The scattering parameter of the finite-range potential r⁶(1 − r⁴) in four dimensions, ℓ = 0, bounded by its Born series

In the continuum in four dimensions, H = −∇² + g v(r) (ħ = 1, mass ½), with v(r) = r⁶(1 − r⁴) for r < 1 and v = 0 beyond. At zero energy and ℓ = 0 the radial function R approaches 1 − a/r². How tightly do N Born terms confine a at g = 80 and g = −33, and what changes with ℓ = 1?

Bounds are rounded outwards (lower ones down, upper ones up), as is the limit on the eigenvalues x, but coefficients in formulas go to the nearest. Percentages, except shares of μ, come from the printed numbers.

Expand R = Σ(−g)ⁿfₙ from the free solution f₀ = 1. Later orders are bounded and solve −fₙ₊₁″ − 3fₙ₊₁′/r = v fₙ with fₙ₊₁′(1) = −2fₙ₊₁(1). Then a = m₀g − m₁g² + m₂g³ − …, with mₙ = fₙ₊₁(1).

v f₀ = r⁶ − r¹⁰
f₁ = 1/48 − r⁸/80 + r¹²/168
m₀ = 1/70 ≈ 0.01428571
v f₁ = r⁶/48 − r¹⁰/48 − r¹⁴/80 + 31r¹⁸/1680 − r²²/168
f₂ = 307/806400 − r⁸/3840 + r¹²/8064 + r¹⁶/23040 − 31r²⁰/739200 + r²⁴/104832
m₁ = 23/90090 ≈ 0.0002553003
m₂ ≈ 4.600818×10⁻⁶, m₃ ≈ 8.295828×10⁻⁸, m₄ ≈ 1.495898×10⁻⁹

These are moments of a positive measure μ on the eigenvalues x of the Birman–Schwinger kernel K = √v (−∇²)⁻¹ √v, and a = ∫ g dμ/(1 + gx). Here Tr K = 1/48 ≈ 0.020833, which exceeds each x, so 0 < x < 1/48. For g > −48, Jensen's inequality for dμ shows that (g/70)/(1 + 23g/1287) is below a for repulsion and above it for attraction. For x dμ it gives a ≤ g/70 − (23g²/90090)/(1 + 0.0180212g). For (1 − 48x)dμ, whose mean is (m₁ − 48m₂)/(m₀ − 48m₁) ≈ 0.0169650, it gives a ≥ 0.0109397g/(1 + 0.0169650g) + 0.00334598g/(1 + g/48). With m₀m₂ − m₁² ≈ 5.4775×10⁻¹⁰, m₀m₃ − m₁m₂ ≈ 1.0528×10⁻¹¹ and m₁m₃ − m₂² ≈ 1.1743×10⁻¹⁴, the two-point Gauss rule sharpens the first formula to (g/70 + 0.0000192833g²)/(1 + 0.0192208g + 0.0000214388g²). Decimals are shown rounded, while these formulas, the Born sums and the bounds use unrounded ones. The tables use such rules for N moments, fixing nodes at the ends of the range as needed (Radau, Lobatto), and gaps are relative to a as found by direct integration.

At g = 80 the series diverges, its radius being below m₀/m₁ ≈ 55.96:
N | Born sum | lower | upper | gap
1 | 1.143 | 0.428 | 1.143 | 151%
2 | −0.4911 | 0.4703 | 0.531 | 13%
3 | 1.865 | 0.4716 | 0.47369 | 0.44%
4 | −1.533 | 0.4733938 | 0.47357 | 0.037%
5 | 3.368 | 0.4733949 | 0.473396708 | 0.00038%
Direct integration (uncertified) gives 0.473396627, so the upper bound has 98% of the slack at N = 4. The hard sphere's a ≤ 1 beats the upper bound up to N = 1.

At g = −33 the sector has no bound state, since 33 < 48:
N | Born sum | lower | upper | gap
1 | −0.4714 | −1.51 | −0.47 | 90%
2 | −0.7495 | −1.37 | −1.1491 | 19%
3 | −0.9148 | −1.174 | −1.15739 | 1.4%
4 | −1.013 | −1.15846 | −1.1577399 | 0.062%
5 | −1.072 | −1.1577452 | −1.157741565 | 0.00031%
Direct integration (uncertified) gives −1.157741586, so the four-term sum misses by 13% and the Gauss rule by 0.00015%.

With ℓ = 1, R approaches r − a/r³, R/r = Σ(−g)ⁿfₙ, f₀ = 1 and −fₙ₊₁″ − 5fₙ₊₁′/r = v fₙ with fₙ₊₁′(1) = −4fₙ₊₁(1):
v f₀ = r⁶ − r¹⁰
f₁ = 1/96 − r⁸/96 + r¹²/192
m₀ = 1/192 ≈ 0.005208333
v f₁ = r⁶/96 − r¹⁰/96 − r¹⁴/96 + r¹⁸/64 − r²²/192
f₂ = 1/11520 − r⁸/9216 + r¹²/18432 + r¹⁶/30720 − r²⁰/30720 + r²⁴/129024
m₁ = 13/322560 ≈ 0.00004030258
v f₂ = r⁶/11520 − r¹⁰/11520 − r¹⁴/9216 + r¹⁸/6144 − r²²/46080 − r²⁶/15360 + 13r³⁰/322560 − r³⁴/129024
f₃ = 37/53084160 − r⁸/1105920 + r¹²/2211840 + r¹⁶/2949120 − r²⁰/2949120 + r²⁴/30965760 + r²⁸/13762560 − 13r³²/371589120 + r³⁶/185794560
m₂ = 17/53084160 ≈ 3.202462×10⁻⁷
m₃ ≈ 2.552627×10⁻⁹
Now Tr K = 1/96 ≈ 0.010417, so 0 < x < 1/96. For g > −96, (81g/19040)/(1 + 37g/5184) + (109g/114240)/(1 + g/96) ≤ a ≤ g/192 − (13g²/322560)/(1 + 119g/14976). At g = 80 that is 0.25827 ≤ a ≤ 0.25898, around the integrated 0.2588614, a gap of 0.27% instead of 0.44%. The Gauss rule (g/192 + 6.01493×10⁻⁶ g²)/(1 + 13307g/1496352 + 7.32731×10⁻⁶ g²) gives a ≥ 0.2588602. Numerically, the largest x is 1/125.4 instead of 1/55.46, and its share of μ 97% instead of 99%.